Contact forces on a line: energy bounds for ABCD with masses 4 : 1 : 4 : 3

Particles on a continuous line, at zero total momentum, have H = Σpᵢ²/2mᵢ − Σgᵢⱼ δ(xᵢ − xⱼ), with ħ = 1, masses m_A = 4, m_B = 1, m_C = 4 and m_D = 3, and couplings g_AB = 1, g_AC = 3, g_AD = 1, g_BC = 3, g_BD = 0 and g_CD = 3. Bound the bottom E of the spectrum of ABCD, and test its stability.

Bounds given as decimals are rounded outwards (lower ones down, upper ones up), and decimal values of ε down. Percentages come from the printed numbers.

Pairs. If the kinetic energy is shared out as Σaᵢⱼpᵢⱼ², with pᵢⱼ conjugate to xᵢ − xⱼ, each attractive pair contributes at least −g²/4a. With μ the reduced mass, the naive a = 1/(6μ) drops the pairs' overall motion, and Hall and Post's a = (mᵢ + mⱼ)/(2μΣm) does not. Their optimized version also mixes spectators' momenta into each pᵢⱼ (particles are numbered alphabetically). Percentages are gaps to the best upper bound, relative to its size.
The attractive pairs AB, AC, AD, BC and CD get a = (5/24, 1/12, 7/72, 5/24, 7/72) and E ≥ −6/5 − 27 − 18/7 − 54/5 − 162/7 = −453/7 (137%), or a = (25/96, 1/6, 49/288, 25/96, 49/288) and E ≥ −24/25 − 27/2 − 72/49 − 216/25 − 648/49 ≥ −37.80 (38%). With p₁₂ = (p₁ − p₂)/2 + (20/53)p₃ + (101/265)p₄, p₁₃ = (p₁ − p₃)/2 − (11/108)p₂ − (5/36)p₄, p₁₄ = (p₁ − p₄)/2 + (19/164)p₂ + (13/164)p₃, p₂₃ = (p₂ − p₃)/2 − (211/508)p₁ − (217/508)p₄ and p₃₄ = (p₃ − p₄)/2 + (14/67)p₁ + (15/67)p₂, the shares can be a = (0.15593, 0.20929, 0.086963, 0.45368, 0.23277), rounded down, and E ≥ −29.86 (9.4%).

Orderings. Cut space into the orderings of the particles, and split each contact's g into shares y and y′ for the two orderings that meet there. In one ordering, give the particles numbers u that step up by y from left to right. Completing the squares |∂ᵢΨ + 2mᵢuᵢΨ|², with Σmu shifted to 0, absorbs those shares and leaves the energy ε = −2[Σmu² − (Σmu)²/Σm], so E ≥ min ε. One choice is y = g/2. Another is Barta's, 2mᵢuᵢ = −∂ᵢ ln ψ for ψ = exp(−Σκᵢⱼ|xᵢ − xⱼ|) with κ = μg, and then ε is ψ's local energy. Mirror images are counted together.
Here κ = 4/5 (AB), 6 (AC), 12/7 (AD), 12/5 (BC), 0 (BD) and 36/7 (CD).
ordering | ε for y = g/2 | 2mu from ψ | its ε
ABCD | −275/6 | −298/35, −8/5, 114/35, 48/7 | −19.51
ABDC | −52/3 | −298/35, −8/5, −24/7, 474/35 | −35.23
ACBD | −36 | −298/35, −54/35, 16/5, 48/7 | −22.32
ACDB | −36 | −298/35, −54/35, 48/7, 16/5 | −22.32
ADBC | −52/3 | −298/35, −24/7, −8/5, 474/35 | −35.23
ADCB | −179/6 | −298/35, −24/7, 306/35, 16/5 | −25.70
BACD | −899/24 | −16/5, −242/35, 114/35, 48/7 | −20.26
BADC | −41/2 | −16/5, −242/35, −24/7, 474/35 | −35.99
BCAD | −225/8 | −16/5, −306/35, 178/35, 48/7 | −25.75
BDAC | −52/3 | −16/5, −48/7, −122/35, 474/35 | −37.41
CABD | −52/3 | −474/35, 122/35, 16/5, 48/7 | −37.41
CBAD | −155/6 | −474/35, 8/5, 178/35, 48/7 | −35.28
Halving is limited by ABCD, where u = (0, 1/2, 2, 7/2) and E ≥ −2[53 − 19²/12] = −275/6 (68%). Barta's choice is limited by BDAC, and gives E ≥ −37.41 (37%).

Best shares. Maximizing min ε, with y + y′ ≥ g at each contact, is a convex problem, whose solution is rounded here. The last column compares its multipliers with the orderings' probabilities in the best one-term trial state, each rounded so that they add up to 1.
ordering | y | ε | probability
ABCD | 0.23, 1.334, 1.112 | −27.54 | 0.051 / 0.058
ABDC | 0.324, 0.271, 1.888 | −27.50 | 0.038 / 0.033
ACBD | 1.246, 1.666, −0.403 | −27.51 | 0.056 / 0.063
ACDB | 1.198, 1.309, 0.403 | −27.51 | 0.126 / 0.138
ADBC | 0.51, −0.271, 2.217 | −27.54 | 0.034 / 0.030
ADCB | 0.45, 1.691, 0.783 | −27.52 | 0.110 / 0.115
BACD | 0.77, 1.326, 1.111 | −27.51 | 0.142 / 0.155
BADC | 0.676, 0.365, 1.889 | −27.53 | 0.105 / 0.088
BCAD | 0.862, 1.674, 0.55 | −27.52 | 0.133 / 0.142
BDAC | 0.401, 0.635, 1.802 | −27.51 | 0.111 / 0.097
CABD | 1.754, 1.098, −0.401 | −27.50 | 0.051 / 0.044
CBAD | 2.138, −0.098, 0.49 | −27.52 | 0.043 / 0.037
So E ≥ −27.54, and with six decimals in y, E ≥ −27.52 (0.81%, 0.09 s).

Upper bounds. The state exp(−Σ c × gap between neighbours) is continuous if each rate c depends only on the two groups that the gap separates, and an ordering then has weight Π1/c, as does its mirror image.
Barta's ψ has c = 298/35 (A|BCD), 16/5 (B|ACD), 474/35 (C|ABD), 48/7 (D|ABC), 354/35 (AB|CD), 352/35 (AC|BD) and 418/35 (AD|BC), and the weighted mean of its unrounded ε gives E ≤ −26.96. Rates (9.1, 3.4, 13, 7.4, 11, 10, 12) give −27.14, and a sum of six such terms gives −27.30 (11 s).

Result. The same method bounds the fragments, whose energies are the break-up thresholds. For the whole cluster, −27.52 ≤ E ≤ −27.30. The thresholds obey E(ACD) ≥ −21.32, E(ABC) ≥ −14.97, E(BCD) ≥ −11.54 and E(BD) + E(AC) ≥ −9.00, and the rest are no lower than the last, so ABCD is stable by at least 5.9.